Which solvable potential comes closest to the attractive Hellmann potential?

In the continuum in three dimensions, H = −½∇² + V(r) in atomic units, with V(r) = −(1 + e^(−2r))/r. With n radial nodes, bound the levels (n = 0, ℓ = 0), (n = 0, ℓ = 1), (n = 1, ℓ = 1) and (n = 2, ℓ = 0) by pointwise comparison with solvable potentials. Errors, in brackets, are relative to the binding energy.

Bounds are rounded outwards (lower ones down, upper ones up). Errors and the gap come from the printed numbers.

Let U be V plus the centrifugal term. If U − W ≥ c everywhere, min–max puts each level above c plus W's level, and U − W ≤ c puts it below. Each c is proved in interval arithmetic, for rounded parameters. Only some of the forms tried are listed. On each side the last is the best, leaving aside any that barely improves on a simpler one. Errors are measured from the middle of the node count's interval.

For n = 0, ℓ = 0, U = −(1 + e^(−2r))/r, and a validated node count gives −0.9346 < E < −0.9345.
- The Kratzer form, W = ½[s(s − 1)/r² − b/r], has the level ½[−b²/(2n + 2s)²]. With s = 0.85 and b = 2.71: W = −0.06375/r² − 1.355/r and U − W ≥ 0, tightest at r ≈ 0.22 and ∞. Adding ½[−(2.71/1.7)²] ≈ −1.2706 gives E ≥ −1.271 (36%).
- The Eckart form, W = ½[s(s − 1)α²/sinh²(αr) − bα coth(αr)], has the level ½[−b²/(2n + 2s)² − α²(n + s)²] if b > 2α(n + s)². With α = 0.97, s = 0.98 and b = 3.71: W = −0.00922082/sinh²(0.97r) − 1.79935 coth(0.97r) and U − W ≥ 1.2744, tightest at r ≈ 0.17 and 0.93. Adding ½[−(3.71/1.96)² − 0.9506²] ≈ −2.2433 gives E ≥ −0.969 (3.7%).
- Coulomb, with s = 1 and b = 3.32: W = −1.66/r and U − W ≤ 0.5981, tightest at r ≈ 0.60. Adding ½[−(3.32/2)²] ≈ −1.3778 gives E ≤ −0.779 (17%).
- Eckart, with α = 0.47, s = 1 and b = 3.49: W = −0.82015 coth(0.47r) and U − W ≤ 0.8202, tightest at r ≈ 0.54 and ∞. Adding ½[−(3.49/2)² − 0.47²] ≈ −1.6330 gives E ≤ −0.812 (13%).
- From above, the search found no gain from moving s away from 1 in the Coulomb form.
The gap is 17%. This is how far the two best curves lie from U:
r | 0.16 | 0.39 | 0.81 | 1.5 | 2.4
probability inside r | 2% | 15% | 50% | 86% | 98%
Eckart, below | 0.004 | 0.029 | 0.002 | 0.035 | 0.140
Eckart, above | 0.682 | 0.035 | 0.042 | 0.170 | 0.228

For n = 0, ℓ = 1, U = −(1 + e^(−2r))/r + 1/r², and a validated node count gives −0.12861 < E < −0.12860.
- Kratzer, with s = 1.82 and b = 1.75: W = 0.7462/r² − 0.875/r and U − W ≥ −0.01548, tightest at r ≈ 4.0. Adding ½[−(1.75/3.64)²] ≈ −0.11557 gives E ≥ −0.1311 (1.9%).
- The oscillator form, W = ½[s(s − 1)/r² + b²r²], has the level ½[b(4n + 2s + 1)]. With s = 2 and b = 0.065: W = 1/r² + 0.0021125r² and U − W ≤ −0.2424, tightest at r ≈ 6.2. Adding ½[0.065·5] ≈ 0.1625 gives E ≤ −0.079 (39%).
- Coulomb, with s = 2 and b = 2.01: W = 1/r² − 1.005/r and U − W ≤ 0.00119, tightest at r ≈ 3.7. Adding ½[−(2.01/4)²] ≈ −0.12625 gives E ≤ −0.1250 (2.8%).

For n = 1, ℓ = 1, U = −(1 + e^(−2r))/r + 1/r², and a validated node count gives −0.05672 < E < −0.05671.
- Kratzer, with s = 1.85 and b = 1.9: W = 0.78625/r² − 0.95/r and U − W ≥ −0.00293, tightest at r ≈ 8.5. Adding ½[−(1.9/5.7)²] ≈ −0.05556 gives E ≥ −0.0585 (3.1%).
- Oscillator, with s = 2 and b = 0.011: W = 1/r² + 0.0000605r² and U − W ≤ −0.07419, tightest at r ≈ 20. Adding ½[0.011·9] ≈ 0.04950 gives E ≤ −0.0246 (57%).
- Coulomb, with s = 2 and b = 2: W = 1/r² − 1/r and U − W ≤ 0, tightest at r = ∞. Adding ½[−(2/6)²] ≈ −0.05556 gives E ≤ −0.0555 (2.1%).

For n = 2, ℓ = 0, U = −(1 + e^(−2r))/r, and a validated node count gives −0.06484 < E < −0.06483.
- Kratzer, with s = 0.64 and b = 2.34: W = −0.1152/r² − 1.17/r and U − W ≥ 0, tightest at r = ∞. Adding ½[−(2.34/5.28)²] ≈ −0.09821 gives E ≥ −0.0983 (52%).
- Eckart, with α = 0.094, s = 0.82 and b = 2.66: W = −0.0006520968/sinh²(0.094r) − 0.12502 coth(0.094r) and U − W ≥ 0.07058, tightest at r ≈ 10. Adding ½[−(2.66/5.64)² − 0.26508²] ≈ −0.14635 gives E ≥ −0.0758 (17%).
- Coulomb, with s = 1 and b = 2: W = −1/r and U − W ≤ 0, tightest at r = ∞. Adding ½[−(2/6)²] ≈ −0.05556 gives E ≤ −0.0555 (14%).

By these comparisons, the step from (n = 0, ℓ = 1) up to (n = 2, ℓ = 0) is between 0.049 and 0.076, which proves their order.